A moment hierarchy for spins 1/2 on a polyhedron of 6 triangles and 12 pentagons

All 23 sites have spin s = 1/2. H = Σ J Sᵢ·Sⱼ over 39 bonds:
J = 1 on the path 1–2–…–23, 1–16, 1–17, 2–6, 3–15, 4–13, 5–7, 6–18, 7–12, 8–12, 9–18, 10–20, 11–22, 13–23, 14–23, 16–21, 17–19, 21–23
It has 8,388,608 states and 6 site symmetries. Enclose its ground-state energy E₀.

Bounds are rounded outwards (lower ones down, upper ones up). Gaps and percentages come from the printed bounds.

Luttinger–Tisza. As a matrix, J + diag(μ) ⪰ 0 for μ = 1.95 on {1,5,8,14,19,22}, 2.54 on {2,4,9,11,15,20}, 2.45 on {3,10}, 2.42 on {6,12,13,16,18,21} and 2.19 on {7,17,23}. Then H + ½Σ μSᵢ² is a sum of squares, and E₀ ≥ −½Σ μ s(s+1) = −½(6×1.95×0.75 + 6×2.54×0.75 + 2×2.45×0.75 + 6×2.42×0.75 + 3×2.19×0.75) ≥ −19.849. With s² instead, unentangled states have ⟨H⟩ ≥ −6.617.

Or split H into solvable pieces and their symmetry images, and add up the minima. S(A) sums the spins on the sites A:
  S₂·S(1,3,6) ≥ −(1/2)×(3/2 + 1) = −1.25 [6 images]
  0.5 S(1,16,17)² ≥ 0.5×(1/2)×(3/2) = 0.375; likewise S(5,6,7)², S(7,8,12)², S(13,14,23)², S(17,18,19)² and S(21,22,23)²
  S₆·S₁₈ ≥ −(1/2)×(1/2 + 1) = −0.75; likewise S₁₂·S₁₃ and S₁₆·S₂₁
Subtract the squares' s(s+1) terms, 9×0.75 = 6.75. So E₀ ≥ −6×1.25 + 6×0.375 − 3×0.75 − 6.75 = −14.25. Luttinger–Tisza's optimum would make S₂·S(1,3,6) ≈ −1.90, below its minimum.

Singlets on 2–3, 4–5, 6–18, 7–12, 8–9, 10–20, 11–22, 13–23, 14–15, 16–21, 17–19 give E₀ ≤ −11×0.75 = −8.25.

Matrix-product states of spin 1/2 keeping 10, 30, 100 and 300 multiplets (13 s) certify E₀ ≤ −10.649, −10.848, −10.923 and −10.928. From below, minimize ⟨H⟩ over moments that obey ⟨O†O⟩ ≥ 0 for O in a growing span of operators, and two commutator conditions that any ground state meets. Quadratics are Sᵢ·Sⱼ, Sᵢ×Sⱼ and the symmetric traceless tensors SᵢᵃSⱼᵇ. Gaps are relative to the best trial energy, −10.928:
  the identity and the 23 spins, which is Luttinger–Tisza with the best μ (48 moments, <0.1 s): E₀ ≥ −19.804, gap 81%
  + quadratics on the 39 bonds (396 moments, 0.3 s): E₀ ≥ −12.556, gap 15%
  + ⟨[H, Sᵢ·Sⱼ×Sₖ]⟩ = 0 on connected sites, where it needs no new moments (396 moments, 0.2 s): E₀ ≥ −12.454, gap 14%
  + ⟨[O†, [H, O]]⟩ ≥ 0 on bonds (406 moments, 0.4 s): E₀ ≥ −12.177, gap 11%
So −0.5295 ≤ E₀/23 ≤ −0.4751. Entanglement gains at least −6.617 + 10.928 = 4.311, and the enclosure's width, 1.249, is 29% of that.

The quadratics gain 7.248 in reaching −12.556. That bound barely changes without Sᵢ·Sⱼ, falls to −13.750 (16% of the gain lost) without Sᵢ×Sⱼ and barely changes without the tensors.

Uncertified mean ⟨Sᵢ·Sⱼ⟩ in the last relaxation (trial state in brackets), for 54 of the 253 pairs:
  distance 1: −0.450 (−0.446) on 6 pairs like 1–2, −0.191 (−0.121) on 6 pairs like 1–16, −0.329 (−0.277) on 6 pairs like 1–17, −0.351 (−0.317) on 6 pairs like 2–3, −0.325 (−0.274) on 6 pairs like 2–6, −0.174 (−0.202) on 6 pairs like 6–7, −0.419 (−0.370) on 3 pairs like 6–18
  distance 2: 0.166 (0.148) on 6 pairs like 1–3
  distance 3: −0.109 (−0.086) on 6 pairs like 1–4
  distance 4: 0.109 (0.052) on 3 pairs like 1–8
The pieces' gap of 30% arises as the trial state's unrounded correlations give S₂·S(1,3,6) ≈ −1.04 against −1.25, 0.5 S(1,16,17)² ≈ 0.53 against 0.375 and S₆·S₁₈ ≈ −0.37 against −0.75.

With ⟨H⟩ at most the trial energy, quadratics and commutators certify that in any ground state ⟨Sᵢ·Sⱼ⟩, averaged over the 6 pairs like 1–16, is in [−0.539, 0.187], which leaves its sign open. Likewise S(S+1) ≤ 24.2, so the total spin is at most 7/2.